Spin conditions in density-matrix bounds: BeGe, (4e, 6o)

The bond length is set to 2.18 Å. H is the Coulomb Hamiltonian of 4 electrons in the 6 natural orbitals of a CASSCF/cc-pVTZ solution, averaged equally over ³A₂ and ¹A₁, with 16 inner orbitals (9 a₁, 1 a₂, 3 b₁, 3 b₂) kept full. This finite model is defined by its integrals in double precision, and its lower bounds say nothing about the continuum.

Orbitals (C2v labels; main atomic weights):
1 (a₁): σ; Be 2s 46%, Ge 4p 39%
2 (b₁), 3 (b₂): π; Ge 4p 83%, Be 2p 16%
4 (a₁): σ*; Ge 4p 48%, Be 2s 33%
5 (b₁), 6 (b₂): π*; Be 2p 81%, Ge 4p 16%

The determinant Φ with occupations |211000⟩ and unpaired spins up lies at −2089.9398 hartree. E is H's lowest triplet eigenvalue, in millihartree (mEh) from there, and −E will be called the correlation energy. How much does each way of imposing the spin tighten the lower bound, and can the bounds order the triplet and the singlet of this H?

Energy bounds are rounded outwards (lower ones down, upper ones up). The gaps and percentages that follow come from the printed numbers.

⟨H⟩ is linear in the one- and two-electron density matrices (the moments), so its minimum under conditions that every state obeys is a lower bound, here certified in interval arithmetic. The minimizing moments are called the optimum. With annihilators a, occupations n = a†a and their total N, ⟨B†B⟩ ≥ 0 for any linear combination B of monomials aa (D), a†a† (Q) or a†a (G). For aaa (T1) or a†aa (T2), the three-electron terms cancel in ⟨B†B + BB†⟩ ≥ 0. T2′ is ⟨B†B + CC†⟩ ≥ 0, where C is of type a†aa and B adds single annihilators to it.

Full CI (28 ³A₂ functions) gives a state Ψ with the leading weights |211000⟩ 0.891, |011200⟩ 0.047, |101110⟩ 0.016, |110101⟩ 0.016, |111100⟩ 0.0078, |011020⟩ 0.0067 and occupations 1.833, 0.977, 0.977, 0.138, 0.037, 0.037. Ψ proves E ≤ −50.460 and is numerically exact, so a lower bound's gap to that is its own slack. The lowest singlet (¹A₁, led by |220000⟩ 0.445, |202000⟩ 0.445) is at most −25.196 and the lowest quintet (⁵A₂, led by |111100⟩ 0.987, |100111⟩ 0.010) is at most 5.0.

With only ⟨X(N − 4)⟩ = 0, for X = 1 or a†a, every spin is admitted. ⟨X(S_z − 1)⟩ = 0 admits every S ≥ 1. ⟨S²⟩ = 2 on spin-averaged moments admits mixtures, such as 2/3 singlet and 1/3 quintet (2/3×0 + 1/3×6 = 2). Those trial states give 2/3×(−25.196) + 1/3×5.0 ≈ −15.1, which is above E, so this mixture does no harm. One can also fix ⟨S²⟩ together with any S_z of the triplet. In the top component, S_z = 1, which is Ψ's and has 3 ↑ and 1 ↓ electrons, ⟨S₋S₊⟩ = 2 − 1×2 = 0, so ⟨XS₊⟩ = 0 as well.

Lower bounds on E, with gaps over the correlation energy:
imposed | moments | DQG | DQG+T1 | DQG+T1+T2′ | seconds | ⟨S²⟩ at DQG
no spin | 120 | −61.07 (21%) | −58.12 (15%) | −52.113 (3.3%) | 0.1/0.2/0.6 | 2.03
S², averaged | 120 | −61.04 (21%) | −58.03 (15%) | −51.953 (3.0%) | 0.08/0.2/0.6 | 2.00
S_z = 1 alone | 276 | −52.57 (4.2%) | −51.844 (2.7%) | −50.532 (0.14%) | 0.3/0.5/2.2 | 2.05
S², S_z = 0 | 276 | −59.97 (19%) | −57.28 (14%) | −51.626 (2.3%) | 0.3/0.5/2.1 | 2.00
S², S_z = 1, S₊ | 276 | −52.164 (3.4%) | −51.784 (2.6%) | −50.511 (0.10%) | 0.3/0.5/2.2 | 2.00

The top component closes 84% of the averaged DQG gap.

With S_z = 1 alone, the DQG optimum breaks ⟨XS₊⟩ = 0 for X = a†₄↓a₄↑.
term of XS₊ | Ψ | that optimum
a†₁↑a†₄↓a₄↑a₁↓ | −0.010 | −0.007
a†₂↑a†₄↓a₄↑a₂↓ | −0.002 | 0.002
a†₃↑a†₄↓a₄↑a₃↓ | −0.002 | 0.002
n₄↓ − n₄↑n₄↓ | 0.024 | 0.028
a†₄↓a†₅↑a₅↓a₄↑ | −0.005 | −0.005
a†₄↓a†₆↑a₆↓a₄↑ | −0.005 | −0.005
sum | 0.000 | 0.015

Even in the top component, the DQG optimum violates T1, for example on orbitals 1 [σ], 4 [σ*] and 5, 6 [π*]. Take B₁ = a₆↓a₆↑a₄↑, B₂ = a₅↓a₅↑a₄↑ and B₃ = a₄↑a₁↓a₁↑ (braces are anticommutators).
rounded mean of | Ψ | DQG
{B₁†, B₁} = n₄↑n₆↑n₆↓ + (1−n₄↑)(1−n₆↑)(1−n₆↓) = 1 − n₄↑ − n₆↑ − n₆↓ + n₄↑n₆↑ + n₄↑n₆↓ + n₆↑n₆↓ | 0.9123 | 0.9071
{B₂†, B₂} = n₄↑n₅↑n₅↓ + (1−n₄↑)(1−n₅↑)(1−n₅↓) | 0.9123 | 0.9071
{B₃†, B₃} = n₁↑n₁↓n₄↑ + (1−n₁↑)(1−n₁↓)(1−n₄↑) | 0.0144 | 0.0108
{B₁†, B₂} = [n₄↑ + (1−n₄↑)]a†₆↑a†₆↓a₅↓a₅↑ = a†₆↑a†₆↓a₅↓a₅↑ | 0.0066 | 0.0069
{B₁†, B₃} = [n₄↑ + (1−n₄↑)]a†₆↑a†₆↓a₁↓a₁↑ = a†₆↑a†₆↓a₁↓a₁↑ | −0.0771 | −0.0779
{B₂†, B₃} = [n₄↑ + (1−n₄↑)]a†₅↑a†₅↓a₁↓a₁↑ = a†₅↑a†₅↓a₁↓a₁↑ | −0.0771 | −0.0779
For B = B₁ + B₂ + 10B₃, the last column gives ⟨B†B + BB†⟩ = 0.9071 + 0.9071 + 100×0.0108 + 2×0.0069 − 20×0.0779 − 20×0.0779 = −0.2080, against 0.1938 in Ψ. Alone, this 3×3 block gives E ≥ −52.135, closing 1.7% of the gap.

There too, the DQG optimum violates T2, for example on orbitals 1 [σ], 2 [π], 4 [σ*] and 5 [π*]. Take B₁ = a†₁↓a₅↑a₄↑ and B₂ = a†₅↓a₅↑a₂↑.
rounded mean of | Ψ | DQG
{B₁†, B₁} = (1−n₁↓)n₄↑n₅↑ + n₁↓(1−n₄↑)(1−n₅↑) = n₁↓ − n₁↓n₄↑ − n₁↓n₅↑ + n₄↑n₅↑ | 0.8933 | 0.8894
{B₂†, B₂} = n₂↑n₅↑(1−n₅↓) + (1−n₂↑)(1−n₅↑)n₅↓ | 0.0032 | 0.0009
{B₁†, B₂} = [n₅↑ + (1−n₅↑)]a†₄↑a†₅↓a₂↑a₁↓ = a†₄↑a†₅↓a₂↑a₁↓ | 0.0487 | 0.0466
In the last column the cross term's size exceeds the Cauchy–Schwarz limit √(0.8894×0.0009) = 0.0283. For B = B₁ − 13B₂, ⟨B†B + BB†⟩ = 0.8894 + 169×0.0009 − 26×0.0466 = −0.1701, against 0.1679 in Ψ. Alone, this 2×2 block gives E ≥ −52.143, closing 1.2% of the gap.

With averaged moments, the DQG optimum violates T1, for example on orbitals 1 [σ], 2 [π] and 4 [σ*]. Take B₁ = a₄↓a₂↑a₁↑ and B₂ = a₄↑a₂↓a₁↑.
rounded mean of | averaged Ψ | DQG
{B₁†, B₁} = n₁↑n₂↑n₄↓ + (1−n₁↑)(1−n₂↑)(1−n₄↓) = 1 − n₁↑ − n₂↑ − n₄↓ + n₁↑n₂↑ + n₁↑n₄↓ + n₂↑n₄↓ | 0.024 | 0.018
{B₂†, B₂} = n₁↑n₂↓n₄↑ + (1−n₁↑)(1−n₂↓)(1−n₄↑) | 0.012 | 0.006
{B₁†, B₂} = [n₁↑ + (1−n₁↑)]a†₂↑a†₄↓a₄↑a₂↓ = a†₂↑a†₄↓a₄↑a₂↓ | −0.002 | 0.019
In the last column the cross term's size exceeds the Cauchy–Schwarz limit √(0.018×0.006) = 0.010. For B = B₁ − B₂, ⟨B†B + BB†⟩ = 0.018 + 0.006 − 2×0.019 = −0.014, against 0.040 in the averaged Ψ.

The singlet is bounded with averaged moments and ⟨S²⟩ = 0. With the top component's bounds and the two trial energies, that encloses its height above the triplet.
conditions | singlet ≥ | at least | at most
DQG | −33.47 | −33.47 − (−50.460) = 16.990 | −25.196 − (−52.164) = 26.968
DQG+T1 | −32.18 | −32.18 − (−50.460) = 18.280 | −25.196 − (−51.784) = 26.588
DQG+T1+T2′ | −26.389 | −26.389 − (−50.460) = 24.071 | −25.196 − (−50.511) = 25.315
DQG proves that the triplet is the lower of the two in these orbitals, and the last rung pins the splitting to a width of 1.244, or 4.9% of the trial energies' difference.